Which operators carry a lower bound: 4 electrons in 4 orbitals of dioxirane with its C–H4 and C–H5 bonds stretched to 2.15 Å

Dioxirane (CH₂O₂, SMILES C1OO1, with its heavy atoms numbered from the left), with its C–H4 and C–H5 bonds stretched from 1.09 to 2.15 Å. We keep 4 electrons in 4 atom-centred combinations of RHF/cc-pVDZ orbitals, and freeze the other 20. They are 1 = sp(C), 2 = p(C), 3 = s(H4), 4 = s(H5).

Let a_p and b_p remove an up and a down electron from orbital p, and E_pq = a_p†a_q + b_p†b_q. Then H = Σ h_pq E_pq + ½ Σ (pq|rs) (E_pq E_rs − δ_qr E_ps) is defined by these rounded integrals, with h_pq = h_qp and (pq|rs) = (qp|rs) = (rs|pq). Any others are set to zero. That can drop small repulsion integrals. With that and the rounding, this H is only a model of the active space. Energies are in millihartree.
h11 = −1795, h22 = −1418, h33 = −1176, h44 = −1176, h13 = −70, h14 = −70, h23 = 56, h24 = −56, h34 = −8
(11|11) = 671, (11|22) = 565, (11|33) = 268, (11|44) = 268, (22|22) = 599, (22|33) = 253, (22|44) = 253, (33|33) = 626, (33|44) = 147, (44|44) = 626
(12|12) = 97, (13|13) = 3, (14|14) = 3, (23|23) = 5, (24|24) = 5
(11|13) = −5, (11|14) = −5, (11|23) = 10, (11|24) = −10, (22|13) = −2, (22|14) = −2, (22|23) = 16, (22|24) = −16, (33|12) = −41, (33|13) = −9, (33|23) = −3, (33|24) = −3, (33|34) = 7, (44|12) = 41, (44|14) = −9, (44|23) = 3, (44|24) = 3, (44|34) = 7
(12|23) = 5, (12|24) = 5, (13|23) = −2, (14|24) = 2

E₀ is the lowest energy of this finite-basis H for 4 electrons with total spin 0. ⟨H⟩ is linear in the moments γ_pq = ⟨E_pq⟩ and Γ(pq|rs) = ⟨E_pq E_rs⟩ − δ_qr γ_ps, the spin-free one- and two-electron reduced density matrices (RDMs). As H is real, we can take the state to be real, with γ_pq = γ_qp and Γ(pq|rs) = Γ(rs|pq) = Γ(qp|sr). Minimizing ⟨H⟩ over all values of the moments that meet a chosen set of necessary conditions is a semidefinite program, and gives a lower bound (the variational 2-RDM method, or bootstrap).

Our operators are the excitations E_pq, the triplet excitations M_pq = √6 b_p†a_q, the singlet pairs S_pq = b_q a_p + b_p a_q, the triplet pairs T_pq = √6 a_q a_p, the hole pairs S† and T†, and c_p = √2 a_p and c†. The square roots only clear fractions. Averaging a state over all directions of its spin leaves γ and Γ unchanged, so we always do so, for trial states too. Then γ and Γ determine the averages of our operators' products, through ⟨a_p†a_q⟩ = γ_pq/2, ⟨a_p†b_r†b_s a_q⟩ = [2Γ(pq|rs) + Γ(ps|rq)]/6 and ⟨a_p†a_r†a_s a_q⟩ = [Γ(pq|rs) − Γ(ps|rq)]/6, and the same with a and b exchanged.

The N-representability conditions that we impose are:
- Sum rules, two for the number of electrons and one for the total spin: Σ γ_pp = 4, Σ_r Γ(pq|rr) = 3γ_pq and Σ_r Γ(pr|rq) = 0.
- The square O†O has ⟨O†O⟩ ≥ 0 for every real combination O of the operators in a chosen basis, so that their moment matrix ⟨A†B⟩ is positive semidefinite. It has a block for each type of operator, and the constant 1 counts as type E. Complete blocks give the P (S, T), Q (S†, T†) and G (E, M) conditions.

For a cubic operator O, the three-body terms cancel in the anticommutator {O†, O} = O†O + OO†, which we take as its square. So ⟨{O†, O}⟩ ≥ 0 is one more condition on the same moments (Erdahl). Cubic operators in the basis get blocks of their own, with entries ⟨{A†, B}⟩. The blocks Ec and Ma hold the products E_pq c_r (spin 1/2) and M_pq a_r (spin 3/2), and if complete they give the T2 condition. Sc and Ta hold S_pq c_r (spin 1/2) and T_pq a_r (spin 3/2), and give T1. Not all are independent, as S_pq c_r + S_qr c_p + S_rp c_q = 0.

This H is small enough to diagonalize, so we do that first. To make a trial state, we take the main kets of the exact lowest state, and optimize and round their amplitudes. This trial state, which we don't normalize, gives an upper bound. In its kets, pq creates the singlet pair a_p†b_q† + a_q†b_p†, and pp creates a_p†b_p†.
ψ = 200|11 34⟩ − 93|13 24⟩ + 70|11 23⟩ − 70|11 24⟩ − 56|13 44⟩ − 56|14 33⟩ − 47|12 34⟩ − 36|22 34⟩ − 35|11 33⟩ − 35|11 44⟩ − 32|11 22⟩ − 27|13 22⟩ − 27|14 22⟩ + 21|23 44⟩ − 21|24 33⟩ − 19|12 33⟩ + 19|12 44⟩ − 17|33 44⟩ − 6|22 33⟩ − 6|22 44⟩
Its energy is U ≈ −4174.104, and its correlation energy, counted from the determinant of its most occupied natural orbitals, is 117. The orbitals hold 1.65, 0.41, 0.97 and 0.97 electrons. By the gap we mean U minus the lower bound, and by a gain or loss a rise or fall of the lower bound. We also use E₀ to judge our progress and decide when to stop.

With every linear and quadratic operator in the basis the gap is 2.516, and we keep those throughout. We start with all 116 cubic operators as well. The bound is then −4174.116, and the gap is 0.012. The question is which of our operators the bound needs, if we let the gap grow to a limit of about 1.9. Choices are made before rounding, and ties or very near ties are broken arbitrarily. Gains, losses and computed bounds follow from the rounded gaps, so a very small gain or loss shows as zero. Moments, matrix entries, weights and other diagnostics are each rounded from unrounded values, so they can disagree in the last digits, or show as zero when small. Numbers are computed in floating point unless they are called proved. Proved bounds are rounded outwards, and the windows between them come from the printed numbers, as do percentages. By the minimizer we mean the optimal moments, taken near their analytic centre if they aren't unique.

block | operators | gap without it | gap with no other cubic block
Ec | 64 | 0.060 | 0.012
Ma | 24 | 0.012 | 0.060
Sc | 24 | 0.012 | 0.060
Ta | 4 | 0.012 | 2.516

To make the search smaller, we first try removing each whole block, largest first, and do so unless the total loss would be too great. That removes blocks Ec, Ma and Ta, which leaves a gap of 0.060. We then try removing each operator in turn, and drop S12c3, S12c4, S13c4, S23c4, S24c3 and S33c4, which add little. That leaves a gap of 0.062. From here we remove one operator at a time. Removing an operator is like adding an infinite ε to its diagonal entry in the moment matrix. As ε grows, the bound falls at the rate Z, the operator's diagonal entry in the certificate's Gram matrix. But Z shrinks as other operators take over, at first over the range r = −Z/(dZ/dε). So Zr is a rough guide to the loss. It is usually too low, and far too low if the others can't take over fully. One extra solve gives Z and r for every operator, from the interior-point solver's Hessian on the central path at a barrier weight of gap/200. The first time, we try every removal by solving again. After that we try the four with the least Zr, five at random, and those that lost least when last tried. We take the one that loses least, and the tables show it with a random sample of the others that we tried.

Next we remove S44c3, which leaves a gap of 0.074.

With 17 operators left, the gap is 0.074. We try 12 removals, and show 7.
operator | Z | r | Zr | loss
S11c3 | 2.0 | 0.010 | 0.020 | 0.065
S11c4 | 2.0 | 0.010 | 0.020 | 0.065
S22c3 | 3.7 | 0.011 | 0.041 | 0.074
S22c4 | 3.7 | 0.011 | 0.041 | 0.074
S23c1 | 28 | 0.0023 | 0.064 | 0.096
S24c1 | 28 | 0.0023 | 0.064 | 0.096
S34c1 | 5.0 | 0.042 | 0.21 | 0.113
We remove S11c3, which takes three electrons from sp(C) and s(H4). That makes S24c1 matter more: its loss rises from 0.096 to 0.215.

With 16 operators left, the gap is 0.139. We try 9 removals, and show 5.
operator | Z | r | Zr | loss
S11c4 | 1.7 | 0.031 | 0.053 | 0.077
S14c2 | 37 | 0.0023 | 0.085 | 0.065
S22c3 | 5.6 | 0.032 | 0.18 | 0.305
S22c4 | 6.0 | 0.031 | 0.19 | 0.389
S44c1 | 17 | 0.0033 | 0.056 | 0.115
We remove S14c2, which takes three electrons from sp(C), p(C) and s(H5). That makes S23c1 matter more: its loss rises from 0.119 to 0.271.

With 15 operators left, the gap is 0.204. We try 12 removals, and show 8.
operator | Z | r | Zr | loss
S11c4 | 1.4 | 0.035 | 0.049 | 0.152
S13c2 | 31 | 0.0043 | 0.13 | 0.157
S14c3 | 7.5 | 0.015 | 0.11 | 0.225
S24c1 | 7.6 | 0.0094 | 0.071 | 0.231
S33c1 | 34 | 0.015 | 0.51 | 0.322
S33c2 | 31 | 0.012 | 0.37 | 0.251
S34c1 | 2.5 | 0.026 | 0.065 | 0.175
S34c2 | 3.6 | 0.030 | 0.11 | 0.099
We remove S34c2, which takes three electrons from p(C), s(H4) and s(H5). That makes S24c1 matter more: its loss rises from 0.231 to 0.370.

With 14 operators left, the gap is 0.303. We try 10 removals, and show 7.
operator | Z | r | Zr | loss
S13c2 | 16 | 0.014 | 0.22 | 0.233
S23c1 | 31 | 0.010 | 0.31 | 0.338
S24c1 | 12 | 0.027 | 0.32 | 0.370
S33c1 | 33 | 0.013 | 0.43 | 0.369
S34c1 | 2.4 | 0.13 | 0.31 | 0.432
S44c1 | 11 | 0.0071 | 0.078 | 0.249
S44c2 | 13 | 0.0049 | 0.064 | 0.166
We remove S44c2, which takes three electrons from p(C) and s(H5).

With 13 operators left, the gap is 0.469. We try 9 removals, and show 7.
operator | Z | r | Zr | loss
S11c2 | 15 | 0.026 | 0.39 | 0.433
S11c4 | 2.0 | 0.061 | 0.12 | 0.253
S13c2 | 15 | 0.018 | 0.27 | 0.283
S14c3 | 2.2 | 0.14 | 0.31 | 0.439
S22c4 | 3.4 | 0.14 | 0.48 | 0.670
S33c2 | 19 | 0.011 | 0.21 | 0.179
S44c1 | 14 | 0.017 | 0.24 | 0.280
We remove S33c2, which takes three electrons from p(C) and s(H4). That makes S44c1 matter more: its loss rises from 0.280 to 0.458.
The new minimizer has γ22 = 0.418 (0.411 in ψ). For A = S33c2, B = S33c1, C = S13c2 and D = S22c3,
⟨{A†, A}⟩ = 8 − 4γ22 − 8γ33 + 4Γ(22|33) + 4Γ(33|33) = 0.3936
⟨{A†, B}⟩ = −4γ12 + 4Γ(12|33) = 0.24007, ⟨{B†, B}⟩ = 8 − 4γ11 − 8γ33 + 4Γ(11|33) + 4Γ(33|33) = 0.3144
⟨{A†, C}⟩ = −4γ13 + 2Γ(13|22) + 4Γ(13|33) = −0.2622, ⟨{B†, C}⟩ = 2γ23 + 2Γ(12|31) − 2Γ(23|33) = 0.1489, ⟨{C†, C}⟩ = 4 − 2γ11 − 2γ22 − 2γ33 + Γ(11|22) + 2Γ(11|33) + 2Γ(13|31) + Γ(22|33) = 0.820
⟨{A†, D}⟩ = 4γ23 − 4Γ(22|23) − 4Γ(23|33) = −0.7539, ⟨{B†, D}⟩ = −4Γ(12|32) = −0.1252, ⟨{C†, D}⟩ = 2γ12 − 2Γ(12|22) − 2Γ(12|33) − 2Γ(13|32) = 0.937, ⟨{D†, D}⟩ = 8 − 8γ22 − 4γ33 + 4Γ(22|22) + 4Γ(22|33) = 2.440
So O = A − 0.84B + 0.3C + 0.15D has ⟨{O†, O}⟩ = −0.0018, against 0.0028 in ψ.

With 12 operators left, the gap is 0.648. We try 9 removals, and show 7.
operator | Z | r | Zr | loss
S11c4 | 1.4 | 0.076 | 0.11 | 0.218
S13c2 | 11 | 0.018 | 0.20 | 0.237
S14c3 | 1.7 | 0.17 | 0.29 | 0.416
S23c1 | 31 | 0.014 | 0.43 | 0.416
S24c1 | 15 | 0.035 | 0.53 | 0.486
S34c1 | 2.8 | 0.15 | 0.42 | 0.605
S44c1 | 24 | 0.026 | 0.62 | 0.458
We remove S11c4, which takes three electrons from sp(C) and s(H5). That makes S22c4 matter more: its loss rises from 0.686 to 0.973.

With 11 operators left, the gap is 0.866. We try 6 removals, and show 5.
operator | Z | r | Zr | loss
S13c2 | 12 | 0.013 | 0.16 | 0.186
S14c3 | 1.7 | 0.14 | 0.24 | 0.322
S22c3 | 4.3 | 0.52 | 2.2 | 1.247
S23c1 | 28 | 0.011 | 0.31 | 0.423
S34c1 | 1.3 | 0.21 | 0.27 | 0.474
We remove S13c2, which takes three electrons from sp(C), p(C) and s(H4).

With 10 operators left, the gap is 1.052. We try 8 removals, and show 7.
operator | Z | r | Zr | loss
S11c2 | 7.8 | 0.040 | 0.31 | 0.275
S14c3 | 1.6 | 0.12 | 0.19 | 0.239
S22c3 | 4.0 | 0.36 | 1.4 | 1.160
S23c1 | 6.6 | 0.087 | 0.57 | 0.722
S33c1 | 17 | 0.030 | 0.51 | 0.365
S34c1 | 1.1 | 0.23 | 0.25 | 0.377
S44c1 | 17 | 0.030 | 0.51 | 0.365
We remove S14c3, which takes three electrons from sp(C), s(H4) and s(H5).

With 9 operators left, the gap is 1.291. We try 8 removals, and show 6.
operator | Z | r | Zr | loss
S11c2 | 6.9 | 0.020 | 0.14 | 0.090
S22c1 | 22 | 0.15 | 3.3 | 1.105
S22c4 | 3.6 | 0.46 | 1.7 | 1.155
S23c1 | 5.8 | 0.11 | 0.64 | 0.802
S24c1 | 5.8 | 0.11 | 0.64 | 0.802
S44c1 | 6.2 | 0.017 | 0.11 | 0.151
We remove S11c2, which takes three electrons from sp(C) and p(C).

Next we remove S33c1, which leaves a gap of 1.462.

With 7 operators left, the gap is 1.462. We try 5 removals.
operator | Z | r | Zr | loss
S22c4 | 3.4 | 0.43 | 1.5 | 1.054
S23c1 | 6.1 | 0.20 | 1.2 | 1.054
S24c1 | 5.2 | 0.13 | 0.68 | 0.966
S34c1 | 0.41 | 0.47 | 0.19 | 0.380
S44c1 | 0.15 | 0.10 | 0.015 | 0.014
We remove S44c1, which takes three electrons from sp(C) and s(H5).

Next we remove S34c1, which leaves a gap of 1.854.

Every removal that we try now would take the gap past our limit, so we stop. A check of all the removals shows that the cheapest, of S22c1, would raise it to 2.516. We end with these 5 cubic operators, for which the bound is −4175.958 and the gap is 1.854:
Block Sc: S22c1, S22c3, S22c4, S23c1, S24c1

Losses don't add. Two operators that can stand in for each other lose more together than the sum, and two that need each other lose less. We try all 10 pairs that share an orbital or a block. These are the three that lose most relative to the sum, the two that lose least, and two more at random:
A | B | without A | without B | without both
S22c1 | S22c3 | 0.662 | 0.662 | 0.662
S22c1 | S22c4 | 0.662 | 0.662 | 0.662
S22c1 | S23c1 | 0.662 | 0.662 | 0.662
S22c3 | S22c4 | 0.662 | 0.662 | 0.662
S22c3 | S24c1 | 0.662 | 0.662 | 0.662
S22c4 | S23c1 | 0.662 | 0.662 | 0.662
S23c1 | S24c1 | 0.662 | 0.662 | 0.662

For comparison, a greedy search upwards from no cubic operators picks these, with the gap after each: M11a2, M13a4, M31a2, M31a3 and M32a3 → 1.745.

The dual solution is a certificate: it writes ⟨H⟩ as the bound plus nonnegative terms, such as weighted squares. A term's slack is its value in ψ, so the slacks add up to the gap and show where the bound, or ψ, falls short. In a tight certificate, an operator's square can therefore have a large weight only if the operator nearly annihilates ψ. A certificate's split into squares isn't unique, so squares that we quote in different places can come from different splits.

The sum-of-squares certificate for the conditions that we chose, rounded to rational numbers and verified in exact arithmetic, proves E₀ ≥ −4175.959. These are some of its main squares:
weight | operator | slack
457 | E44 + 0.5 E11 + 0.5 E22 − 2 + … | 0.43
127 | E22 + 0.96 E11 − 0.32 E13 − 1.96 + … | 0.08
89 | S11† + 0.21 S22† + 0.16 S13† + 0.16 S14† + … | 0.19
60 | S12 + 0.33 S13 − 0.33 S14 − 0.16 S33 + … | 0.17
5.8 | E32 + E42 + 0.81 E13 − 0.81 E14 + … | 0.06
26 | S22c1 + 0.41 S23c1 − 0.41 S24c1 + 0.38 S22c3 + … | 0.43
To see why S11† and S22† go together, note that S11†|22 34⟩ = S22†|11 34⟩. These kets have amplitudes −36 and 200 in ψ, so they cancel in S11† + 0.18 S22†. Its square averages to 0.074 in ψ, against 0.13 for S11† alone.
Note that S12|11 24⟩ = S13|11 34⟩. These kets have amplitudes −70 and 200 in ψ, so they cancel in S12 + 0.35 S13. Its square averages to 0.083 in ψ, against 0.18 for S12 alone.
Note that (S22c1)†|14 33⟩ = (S22c3)†|11 34⟩. These kets have amplitudes −56 and 200 in ψ, so they cancel in the adjoint of S22c1 + 0.28 S22c3. Its square averages to 0.31 in ψ, against 0.48 for S22c1 alone.

With the trial state, we have proved −4175.959 ≤ E₀ ≤ −4174.104, a window of 1.855, or 1.6% of ψ's correlation energy. Our earlier diagonalization gave E₀ ≈ −4174.116, so the lower bound is off by 1.843 and the upper by 0.012.